Order of two Bloch levels at Γ in a simple cubic lattice with space group Pn3̄m

A particle in the infinite continuum has H = −∇² + V, with

V = −2 C₁ − 4 C₂
C₁ = cos 2x + cos 2y + cos 2z
C₂ = sin 2x sin 2y cos z + cyclic

Lengths are in units of a/2π and energies of (2πħ/a)²/2m, for a cube of side a. Reciprocal vectors G = (h, j, l) have integer entries, and |G|² = h² + j² + l².

At Bloch vector k = (0, 0, 0), sector A is odd under (x, y, z) → (−x, y + π, z + π), (−z + π, y, −x + π) and (x + π, −y, z + π). Sector B is even under (−z + π, y, −x + π) and (−y + π, −x + π, z), and odd under (−x, y + π, z + π). Bound their lowest levels, E_A and E_B, and Δ = E_B − E_A. “+ cyclic” adds the two images, under x → y → z → x, of all the terms before it in its sum.

Bounds are rounded outwards (lower ones down, upper ones up), and each term in a sum's upper bound is rounded up. Percentages, and bounds on Δ for this V, come from the printed numbers.

Term by term V ≥ −(2×3 + 4×3) = −18, and subdividing the cell proves V ≥ v = −10.9.

Sector A has symmetrized waves of kinetic energy 1, 5, 5, …, of which seven are needed.

function | kinetic energy t | mean square
f₁ = sin x − sin z | 1 | 1
f₂ = cos 2x sin z − sin x cos 2z | 5 | 1/2
f₃ = sin x cos 2y − cos 2y sin z | 5 | 1/2
f₄ = sin 2x cos y cos z − cos x cos y sin 2z | 6 | 1/4
f₅ = sin 3x − sin 3z | 9 | 1
f₆ = cos 3x sin 2y cos z − cos x sin 2y cos 3z | 14 | 1/4
f₇ = cos 3x cos y sin 2z − sin 2x cos y cos 3z | 14 | 1/4

C₁f₁ = −(1/2) f₁ − f₂ + f₃ + (1/2) f₅
C₂f₁ = −(1/2) f₄ − (1/2) f₆ − (1/2) f₇
Vf₁ = f₁ + 2 f₂ − 2 f₃ + 2 f₄ − f₅ + 2 f₆ + 2 f₇

So f₁ has energy θ = 1 + 1 = 2, and squared couplings (after normalization) w₂ = 2²/2 = 2, w₃ = 2²/2 = 2, w₄ = 2²/4 = 1, w₅ = 1² = 1, w₆ = 2²/4 = 1 and w₇ = 2²/4 = 1. Orthogonal to f₁, H ≥ t + v ≥ 5 − 10.9 = −5.9. By the Schur complement, any E below −5.9 with Σ w/(t + v − E) ≤ θ − E is a lower bound. At E = −6.45 the sum is 4/0.55 + 1/1.55 + 1/4.55 + 2/9.55 ≤ 7.273 + 0.646 + 0.220 + 0.210 = 8.349, and θ − E = 8.45, so E_A ≥ −6.45. Temple's inequality gives nothing from f₁, since −5.9, the bound on the sector's second level, doesn't exceed θ. V averages 1 in f₂, so f₁ + u f₂ has energy (2 + 2 u + 3 u²)/(1 + 0.5 u²), and u = −0.45 gives E_A ≤ 1.56.

Sector B starts at t = 1, 3, 5, …, of which six are needed.

function | t | mean square
g₁ = sin x + sin y + sin z | 1 | 3/2
g₂ = cos 2x sin y + cos 2x sin z + cyclic | 5 | 3/2
g₃ = sin 2x cos y cos z + cyclic | 6 | 3/8
g₄ = sin 3x + sin 3y + sin 3z | 9 | 3/2
g₅ = sin 2x sin 2y sin 2z | 12 | 1/8
g₆ = cos 3x sin 2y cos z + cos 3x cos y sin 2z + cyclic | 14 | 3/4

C₁g₁ = −(1/2) g₁ + g₂ + (1/2) g₄
C₂g₁ = g₃ + (3/2) g₅ − (1/2) g₆
Vg₁ = g₁ − 2 g₂ − 4 g₃ − g₄ − 6 g₅ + 2 g₆

Here θ = 1 + 1 = 2, and w₂ = 2² = 4, w₃ = 4²/4 = 4, w₄ = 1² = 1, w₅ = 6²/12 = 3 and w₆ = 2²/2 = 2. E must stay below 3 − 10.9 = −7.9. At E = −7.91 the sum is 4/2.01 + 4/3.01 + 1/6.01 + 3/9.01 + 2/11.01 ≤ 1.991 + 1.329 + 0.167 + 0.333 + 0.182 = 4.002, and θ − E = 9.91, so E_B ≥ −7.91. Temple fails, as −7.9 ≤ θ. V averages 1 in g₂, so g₁ + u g₂ has energy (2 − 4 u + 6 u²)/(1 + u²), and u = 0.41 gives E_B ≤ 1.18.

So far −9.47 ≤ Δ ≤ 7.63, which leaves the order open. Now let P project on a sector's n functions of least kinetic energy, listed above or not. Ritz's upper bound ignores the rest. Schur's lower bound keeps the couplings to them, but lowers V to −10.9 among them. Aronszajn's lowers W = V + 10.9 ≥ 0 to WP(PWP)⁻¹PW, and also bounds the second level, which Temple's inequality needs.

sector | n | Ritz (upper) | Schur | Aronszajn | Temple | (upper − best lower)/splitting | time
A | 1 | 2.00 | −6.45 | −6.07 | no bound | 600% | 4 ms
A | 4 | 1.18 | −5.20 | −4.99 | no bound | 459% | 4 ms
A | 11 | 0.48 | −0.35 | −0.24 | −1.99 | 54% | 4 ms
A | 25 | 0.261 | 0.224 | 0.225 | 0.056 | 2.7% | 5 ms
A | 56 | 0.2394 | 0.2378 | 0.2378 | 0.2232 | 0.12% | 11 ms
A | 127 | 0.2381797 | 0.2381704 | 0.2381705 | 0.2379952 | 0.00068% | 33 ms
B | 1 | 2.00 | −7.91 | −7.91 | no bound | 736% | 4 ms
B | 3 | 1.18 | −5.82 | −5.23 | no bound | 476% | 4 ms
B | 7 | −0.53 | −2.18 | −1.81 | −5.20 | 95% | 4 ms
B | 16 | −1.01 | −1.16 | −1.15 | −1.50 | 10% | 5 ms
B | 36 | −1.1052 | −1.1080 | −1.1078 | −1.1253 | 0.19% | 7 ms
B | 80 | −1.1074083 | −1.1074136 | −1.1074134 | −1.1074887 | 0.00038% | 15 ms

Hence −1.3455931 ≤ Δ ≤ −1.3455788, and B is lower. Among all the levels at this k (uncertified), E_A is shared by bands 13 and 14.

First-order perturbation theory gives Δ = 0, missing the splitting. Second order gives 2 − 4/4 − 1/5 − 1/8 − 2/13 ≈ 0.521 for A, which is provably too high, by about 21% of |Δ|. For B it gives 2 − 4/4 − 4/5 − 1/8 − 3/11 − 2/13 ≈ −0.352, which is provably too high, by about 56% of |Δ|.

By Hellmann–Feynman, ⟨C⟩ is a level's slope in that term's amplitude. The means in the converged states are uncertified, and the last column is proved.

term | mean in f₁ | in state A | in g₁ | in state B | Δ without the term
C₁ | −1/2 | 0.63 | −1/2 | 0.73 | [−1.01, −1.00]
C₂ | 0 | 0.33 | 0 | 0.90 | [−0.000001, 0.000001]